A rational local energy for a quadratic-plus-sextic potential on the line

(a) A particle on the line has H = −d²/dx² + V with V = 2x⁶ + x² (ħ²/2m = 1). E₀ is its lowest energy among odd states. Bound E₀ by Barta's inequality, with a polynomial factor in the positive function, and by a trial state.
(b) As in (a), with V = 2x⁶ + 4x².
(c) As in (a), with V = 2x⁶ + 9x².

Bounds are rounded outwards (lower ones down, upper ones up). Gaps and percentages come from the rounded numbers as printed.

(a) Writing ψ = xf(|x|) makes f a radial function in 3 dimensions, with ∇²f = f″ + 2f′/x and weight x². Below, x stands for |x|.

If f > 0 and U = Hf/f, the energy of any gf is ∫f²(g′² + Ug²) with the same weight, so E₀ ≥ inf U.

Take f = φ = e^(−x²). Then
  f′/φ = −2x
  ∇²f/φ = 4x² − 6
  U = 2x⁶ − 3x² + 6
  U − 9/2 = 2x⁶ − 3x² + 3/2 = 2x²(x² − 3/4)² + 3(x² − 11/16)² + 21/256 ≥ 0
so E₀ ≥ 9/2 = 4.5.

Take f = (1 + 3x²/4)φ with φ = e^(−13x²/8). Then
  f′/φ = −39x³/16 − 7x/4
  ∇²f/φ = 507x⁴/64 − 13x²/2 − 21/4
  U = (3x⁸/2 + 2x⁶ − 459x⁴/64 + 15x²/2 + 21/4)/(1 + 3x²/4)
  (3x² + 4)(U − 128/25) = 6x⁸ + 8x⁶ − 459x⁴/16 + 366x²/25 + 13/25 = x²(x² − 9/10)²(6x² + 94/5) + (117/400)(x² − 4/3)² + 24x²/125 ≥ 0
so E₀ ≥ 128/25 = 5.12.

Take f = (1 + 6x²/5 + 4x⁴/5)φ with φ = e^(−11x²/5). Then
  f′/φ = −88x⁵/25 − 52x³/25 − 2x
  ∇²f/φ = 1936x⁶/125 − 1936x⁴/125 − 8x²/5 − 6
  U = (8x¹⁰/5 + 12x⁸/5 − 1586x⁶/125 + 2086x⁴/125 + 13x²/5 + 6)/(1 + 6x²/5 + 4x⁴/5)
  (4x⁴ + 6x² + 5)(U − 221/40) = 8x¹⁰ + 12x⁸ − 1586x⁶/25 + 3067x⁴/50 − 403x²/20 + 19/8 = (x² − 1/4)²[(x² − 1)²(8x² + 32) + 3x²/50 + 3/25] + (1/4)(x² − 19/16)² + 383/25600 ≥ 0
so E₀ ≥ 221/40 = 5.525.

Upper bound. The mean energy of any trial state is at least E₀. The state f = e^(−ax²/2) has ⟨xⁿ⁺²⟩/⟨xⁿ⟩ = (n + 3)/(2a), and kinetic energy 3a/2. So ⟨H⟩ = 3a/2 + 105/(4a³) + 3/(2a), which has a minimum near a = 2.79, and a = 3 gives E₀ ≤ 9/2 + 35/36 + 1/2 = 215/36 < 5.973.

A more flexible state does better. Take f = (1 + 4x²/3)φ with φ = e^(−2x²), so that f′/φ = −16x³/3 − 4x/3. Averaging over the normalized φ², ⟨xⁿ⁺²⟩/⟨xⁿ⟩ = (n + 3)/8, so ⟨x²⟩ = 3/8, ⟨x⁴⟩ = 15/64, ⟨x⁶⟩ = 105/512, ⟨x⁸⟩ = 945/4096 and ⟨x¹⁰⟩ = 10395/32768. Then
  norm = ⟨16x⁴/9 + 8x²/3 + 1⟩ = 5/12 + 1 + 1 = 29/12
  kinetic = ⟨256x⁶/9 + 128x⁴/9 + 16x²/9⟩ = 35/6 + 10/3 + 2/3 = 59/6
  potential = ⟨32x¹⁰/9 + 16x⁸/3 + 34x⁶/9 + 8x⁴/3 + x²⟩ = 1155/1024 + 315/256 + 595/768 + 5/8 + 3/8 = 12697/3072
and E₀ ≤ (59/6 + 12697/3072)/(29/12) = 42905/7424 < 5.780.

So 5.525 ≤ E₀ ≤ 5.780, a gap of 4.4% of the height above the bottom of the well. Numerically (uncertified) E₀ ≈ 5.7493. On the same scale the lower bounds 4.500, 5.120 and 5.525 miss it by 22%, 11% and 3.9%, and the upper bounds 5.973 and 5.780 by 3.9% and 0.53%.

(b) Take f = φ = e^(−5x²/4). Then
  f′/φ = −5x/2
  ∇²f/φ = 25x²/4 − 15/2
  U = 2x⁶ − 9x²/4 + 15/2
  U − 13/2 = 2x⁶ − 9x²/4 + 1 = 2x²(x² − 1/2)² + 2(x² − 11/16)² + 7/128 ≥ 0
so E₀ ≥ 13/2 = 6.5.

Take f = (1 + x²/2)φ with φ = e^(−5x²/3). Then
  f′/φ = −5x³/3 − 7x/3
  ∇²f/φ = 50x⁴/9 − 5x²/9 − 7
  U = (x⁸ + 2x⁶ − 32x⁴/9 + 41x²/9 + 7)/(1 + x²/2)
  (x² + 2)(U − 683/99) = 2x⁸ + 4x⁶ − 64x⁴/9 + 73x²/33 + 20/99 = (x² − 2/3)²(2x⁴ + 279x²/44 + 5/11) + 43x⁶/132 ≥ 0
so E₀ ≥ 683/99 > 6.898.

Take f = (1 + 28x²/25 + 18x⁴/25)φ with φ = e^(−12x²/5). Then
  f′/φ = −432x⁵/125 − 312x³/125 − 64x/25
  ∇²f/φ = 10368x⁶/625 − 7632x⁴/625 − 24x²/125 − 192/25
  U = (36x¹⁰/25 + 56x⁸/25 − 7318x⁶/625 + 10432x⁴/625 + 524x²/125 + 192/25)/(1 + 28x²/25 + 18x⁴/25)
  (18x⁴ + 28x² + 25)(U − 361/50) = 36x¹⁰ + 56x⁸ − 7318x⁶/25 + 7183x⁴/25 − 2434x²/25 + 23/2 = (x² − 1)²[(302697/2425)(x² − 97/333)² + 36x⁶ + 7703x⁴/2425] + (3042/925)(x² − 41/78)² ≥ 0
so E₀ ≥ 361/50 = 7.22.

Upper bound. The state f = e^(−ax²/2) has ⟨xⁿ⁺²⟩/⟨xⁿ⟩ = (n + 3)/(2a), and kinetic energy 3a/2. So ⟨H⟩ = 3a/2 + 105/(4a³) + 6/a, which has a minimum near a = 3.08, and a = 3 gives E₀ ≤ 9/2 + 35/36 + 2 = 269/36 < 7.473.

A more flexible state does better. Take f = (1 + 3x²/2)φ with φ = e^(−9x²/4), so that f′/φ = −27x³/4 − 3x/2. Averaging over the normalized φ², ⟨xⁿ⁺²⟩/⟨xⁿ⟩ = (n + 3)/9, so ⟨x²⟩ = 1/3, ⟨x⁴⟩ = 5/27, ⟨x⁶⟩ = 35/243, ⟨x⁸⟩ = 35/243 and ⟨x¹⁰⟩ = 385/2187. Then
  norm = ⟨9x⁴/4 + 3x² + 1⟩ = 5/12 + 1 + 1 = 29/12
  kinetic = ⟨729x⁶/16 + 81x⁴/4 + 9x²/4⟩ = 105/16 + 15/4 + 3/4 = 177/16
  potential = ⟨9x¹⁰/2 + 6x⁸ + 11x⁶ + 12x⁴ + 4x²⟩ = 385/486 + 70/81 + 385/243 + 20/9 + 4/3 = 367/54
and E₀ ≤ (177/16 + 367/54)/(29/12) = 7715/1044 < 7.390.

So 7.220 ≤ E₀ ≤ 7.390, a gap of 2.3% of the height above the bottom of the well. Numerically (uncertified) E₀ ≈ 7.3680. On the same scale the lower bounds 6.500, 6.898 and 7.220 miss it by 12%, 6.4% and 2.0%, and the upper bounds 7.473 and 7.390 by 1.4% and 0.30%.

(c) Take f = φ = e^(−5x²/3). Then
  f′/φ = −10x/3
  ∇²f/φ = 100x²/9 − 10
  U = 2x⁶ − 19x²/9 + 10
  U − 73/8 = 2x⁶ − 19x²/9 + 7/8 = 2x²(x² − 1/2)² + 2(x² − 47/72)² + 59/2592 ≥ 0
so E₀ ≥ 73/8 = 9.125.

Take f = (1 + 5x²/12)φ with φ = e^(−2x²). Then
  f′/φ = −5x³/3 − 19x/6
  ∇²f/φ = 20x⁴/3 + 13x²/3 − 19/2
  U = (5x⁸/6 + 2x⁶ − 35x⁴/12 + 14x²/3 + 19/2)/(1 + 5x²/12)
  (5x² + 12)(U − 47/5) = 10x⁸ + 24x⁶ − 35x⁴ + 9x² + 6/5 = (x² − 3/5)²(10x⁴ + 36x² + 10/3) + 19x⁴/15 + x²/25 ≥ 0
so E₀ ≥ 47/5 = 9.4.

Take f = (1 + x² + x⁴/2)φ with φ = e^(−157x²/60). Then
  f′/φ = −157x⁵/60 − 97x³/30 − 97x/30
  ∇²f/φ = 24649x⁶/1800 − 314x⁴/225 + 679x²/900 − 97/10
  U = (x¹⁰ + 2x⁸ − 12949x⁶/1800 + 2339x⁴/225 + 7421x²/900 + 97/10)/(1 + x² + x⁴/2)
  (x⁴ + 2x² + 2)(U − 959/100) = 2x¹⁰ + 4x⁸ − 12949x⁶/900 + 10081x⁴/900 − 121x²/45 + 11/50 = (x² − 9/10)²[(550/81)(x² − 1/5)² + 2x⁶ + 4379x⁴/6561] + 4673x⁸/32805 + 9613x⁶/72900 ≥ 0
so E₀ ≥ 959/100 = 9.59.

Upper bound. The state f = e^(−ax²/2) has ⟨xⁿ⁺²⟩/⟨xⁿ⟩ = (n + 3)/(2a), and kinetic energy 3a/2. So ⟨H⟩ = 3a/2 + 105/(4a³) + 27/(2a), which has a minimum near a = 3.61, and a = 7/2 gives E₀ ≤ 21/4 + 30/49 + 27/7 = 1905/196 < 9.720.

So 9.590 ≤ E₀ ≤ 9.720, a gap of 1.3% of the height above the bottom of the well. Numerically (uncertified) E₀ ≈ 9.6747. On the same scale the lower bounds 9.125, 9.400 and 9.590 miss it by 5.7%, 2.8% and 0.88%, and the upper by 0.47%.